Anticommuting sets for the transverse-field Ising model on an infinite decorated chain of four sites per cell

Each site has a spin ½ with Pauli matrices X, Y, Z, and a string is a product of these. H is the sum of h over all shifts of the site numbers by multiples of 4. Enclose the ground-state energy per cell, e₀, for
  (a) h = −3Z₁Z₃ − 3Z₂Z₃ − 3Z₃Z₄ − 3Z₃Z₅ − 3Z₄Z₅ − X₁ − X₂ − X₃ − X₄
  (b) h = Z₁Z₃ − 3Z₂Z₃ − 3Z₃Z₄ − 3Z₃Z₅ − 3Z₄Z₅ − 2X₁ − 4X₂ − 2X₃ − 4X₄
  (c) h = Z₁Z₃ + Z₂Z₃ + Z₃Z₄ + Z₃Z₅ + Z₄Z₅ − 2X₁ − 2X₂ − 2X₃ − 2X₄

Bounds are rounded outwards (lower ones down, upper ones up). Percentages come from the rounded numbers as printed.

(a) Giving each term its own lowest eigenvalue, e₀ ≥ −19. After averaging the state over shifts, a string and its shifts have the same mean. These terms anticommute:
  Z₁Z₃ with X₁, X₃
  Z₂Z₃ with X₂, X₃
  Z₃Z₄ with X₃, X₄
  Z₃Z₅ with X₃, X₅
  Z₄Z₅ with X₄, X₅
A sum Σ aP of mutually anticommuting strings squares to Σ a², so it is at least −√(Σ a²). Splitting the terms into such groups,
  −X₁ − 3Z₁Z₃ ≥ −√(1 + 9) = −√10
  −X₂ − 3Z₂Z₃ ≥ −√(1 + 9) = −√10
  −X₃ − 3Z₃Z₄ ≥ −√(1 + 9) = −√10
  −X₄ − 3Z₄Z₅ ≥ −√(1 + 9) = −√10
  −3Z₃Z₅ ≥ −3
and e₀ ≥ −3 − 4√10 ≥ −15.6492.

Putting a = ⟨P⟩ gives Σ⟨P⟩² ≤ 1 on any such set. These inequalities can be added with weights, even where the sets overlap. The weighted sets
  3 × {Z₁Z₃, X₁}
  3 × {Z₂Z₃, X₂}
  2 × {Z₃Z₄, X₃}
  1 × {Z₃Z₄, X₄}
  2 × {Z₃Z₅, X₃}
  1 × {Z₃Z₅, X₅}
  3 × {Z₄Z₅, X₄}
add up to 3⟨Z₁Z₃⟩² + 3⟨Z₂Z₃⟩² + 3⟨Z₃Z₄⟩² + 3⟨Z₃Z₅⟩² + 3⟨Z₄Z₅⟩² + 4⟨X₁⟩² + 3⟨X₂⟩² + 4⟨X₃⟩² + 4⟨X₄⟩² ≤ 15. By Cauchy–Schwarz, with each squared coupling divided by its coefficient in that sum,
  ⟨h⟩² ≤ 15·(9/3 + 9/3 + 9/3 + 9/3 + 9/3 + 1/4 + 1/3 + 1/4 + 1/4) = 965/4,
so e₀ ≥ −√965/2 ≥ −15.5323.

For an upper bound, take these blocks side by side (unnormalized, with Z = 1 on ↑), repeated every four sites:
  |↑⟩ on site 1, with ⟨X₁⟩ = 0, ⟨Z₁⟩ = 1
  7|↑↑↑⟩ + |↑↑↓⟩ + |↓↑↑⟩ on sites 2, 3 and 4, with ⟨X₂⟩ = ⟨X₄⟩ = 14/51, ⟨X₃⟩ = 0, ⟨Z₃⟩ = 1, ⟨Z₄⟩ = ⟨Z₂Z₃⟩ = ⟨Z₃Z₄⟩ = 49/51
A term's mean is the product of its parts' means in the blocks. This gives ⟨h⟩ = −3 − 3·(49/51) − 3·(49/51) − 3 − 3·(49/51) − 14/51 − 14/51 = −775/51 ≤ −15.1960.

Hence −15.5323 ≤ e₀ ≤ −15.1960, a gap of 2.2% of the trial energy's depth below the spectrum's mean (at 0). A ring of 12 sites gives −15.344 (uncertified).

(b) Term by term, e₀ ≥ −25. Grouping the terms,
  −4X₂ − 3Z₂Z₃ ≥ −√(16 + 9) = −5
  −2X₃ − 3Z₃Z₄ ≥ −√(4 + 9) = −√13
  −4X₄ − 3Z₄Z₅ ≥ −√(16 + 9) = −5
  −2X₅ − 3Z₃Z₅ ≥ −√(4 + 9) = −√13
  Z₁Z₃ ≥ −1
and e₀ ≥ −11 − 2√13 ≥ −18.2112.

The weighted sets
  2 × {Z₁Z₃, X₁}
  8 × {Z₂Z₃, X₂}
  2 × {Z₃Z₄, X₃}
  4 × {Z₃Z₄, X₄}
  3 × {Z₃Z₅, X₃}
  3 × {Z₃Z₅, X₅}
  6 × {Z₄Z₅, X₄}
add up to 2⟨Z₁Z₃⟩² + 8⟨Z₂Z₃⟩² + 6⟨Z₃Z₄⟩² + 6⟨Z₃Z₅⟩² + 6⟨Z₄Z₅⟩² + 5⟨X₁⟩² + 8⟨X₂⟩² + 5⟨X₃⟩² + 10⟨X₄⟩² ≤ 28. By Cauchy–Schwarz,
  ⟨h⟩² ≤ 28·(1/2 + 9/8 + 9/6 + 9/6 + 9/6 + 4/5 + 16/8 + 4/5 + 16/10) = 3171/10,
so e₀ ≥ −17.8074.

For an upper bound, start from the uniform mixture with X₂ = X₄ = Z₃Z₅ = 1, Z₁Z₃ = −1, repeated every four sites. With c = cos θ and s = sin θ, U = exp(iθG/2) has U†PU = cP + i·sPG if P anticommutes with G. Apply U, with all its repeats, in turn for
  G = Z₃Y₄, c₁ = 3/5, s₁ = 4/5
  G = Y₂Z₃, c₂ = 4/5, s₂ = 3/5
  G = Z₃Y₅, c₃ = 24/25, s₃ = −7/25
Only products of the fixed strings have nonzero means in the starting state, so ⟨Z₁Z₃⟩ = −c₃ = −24/25, ⟨Z₂Z₃⟩ = s₂ = 3/5, ⟨Z₃Z₄⟩ = s₁ = 4/5, ⟨Z₃Z₅⟩ = c₃ = 24/25, ⟨Z₄Z₅⟩ = s₁c₃ = 96/125, ⟨X₁⟩ = −s₃ = 7/25, ⟨X₂⟩ = c₂ = 4/5, ⟨X₃⟩ = 0, ⟨X₄⟩ = c₁ = 3/5. This gives ⟨h⟩ = −24/25 − 3·(3/5) − 3·(4/5) − 3·(24/25) − 3·(96/125) − 2·(7/25) − 4·(4/5) − 4·(3/5) = −16.504.

Hence −17.8074 ≤ e₀ ≤ −16.504, a gap of 7.9% of the trial energy's depth below the spectrum's mean (at 0). A ring of 12 sites gives −16.509.

(c) Term by term, e₀ ≥ −13. Grouping the terms,
  −2X₁ + Z₁Z₃ ≥ −√(4 + 1) = −√5
  −2X₂ + Z₂Z₃ ≥ −√(4 + 1) = −√5
  −2X₃ + Z₃Z₄ ≥ −√(4 + 1) = −√5
  −2X₄ + Z₄Z₅ ≥ −√(4 + 1) = −√5
  Z₃Z₅ ≥ −1
and e₀ ≥ −1 − 4√5 ≥ −9.9443.

The weighted sets
  3 × {Z₁Z₃, X₁}
  4 × {Z₂Z₃, X₂}
  2 × {Z₃Z₄, X₃}
  1 × {Z₃Z₄, X₄}
  2 × {Z₃Z₅, X₃}
  1 × {Z₃Z₅, X₅}
  3 × {Z₄Z₅, X₄}
add up to 3⟨Z₁Z₃⟩² + 4⟨Z₂Z₃⟩² + 3⟨Z₃Z₄⟩² + 3⟨Z₃Z₅⟩² + 3⟨Z₄Z₅⟩² + 4⟨X₁⟩² + 4⟨X₂⟩² + 4⟨X₃⟩² + 4⟨X₄⟩² ≤ 16. By Cauchy–Schwarz,
  ⟨h⟩² ≤ 16·(1/3 + 1/4 + 1/3 + 1/3 + 1/3 + 4/4 + 4/4 + 4/4 + 4/4) = 268/3,
so e₀ ≥ −9.4517.

For an upper bound, start from the state with X₁ = X₂ = X₃ = X₄ = 1, repeated every four sites. Apply U, with all its repeats, in turn for
  G = Z₁Y₃, c₁ = 24/25, s₁ = −7/25
  G = Z₃Y₄, c₂ = 24/25, s₂ = −7/25
  G = Y₂Z₃, c₃ = 24/25, s₃ = −7/25
Then ⟨Z₁Z₃⟩ = s₁ = −7/25, ⟨Z₂Z₃⟩ = s₃ = −7/25, ⟨Z₃Z₄⟩ = s₂ = −7/25, ⟨Z₃Z₅⟩ = ⟨Z₄Z₅⟩ = 0, ⟨X₁⟩ = c₁ = 24/25, ⟨X₂⟩ = c₃ = 24/25, ⟨X₃⟩ = c₁c₂c₃ = 13824/15625, ⟨X₄⟩ = c₂ = 24/25. This gives ⟨h⟩ = −7/25 − 7/25 − 7/25 − 2·(24/25) − 2·(24/25) − 2·(13824/15625) − 2·(24/25) ≤ −8.3694.

Hence −9.4517 ≤ e₀ ≤ −8.3694, a gap of 13% of the trial energy's depth below the spectrum's mean (at 0). A ring of 12 sites gives −8.556.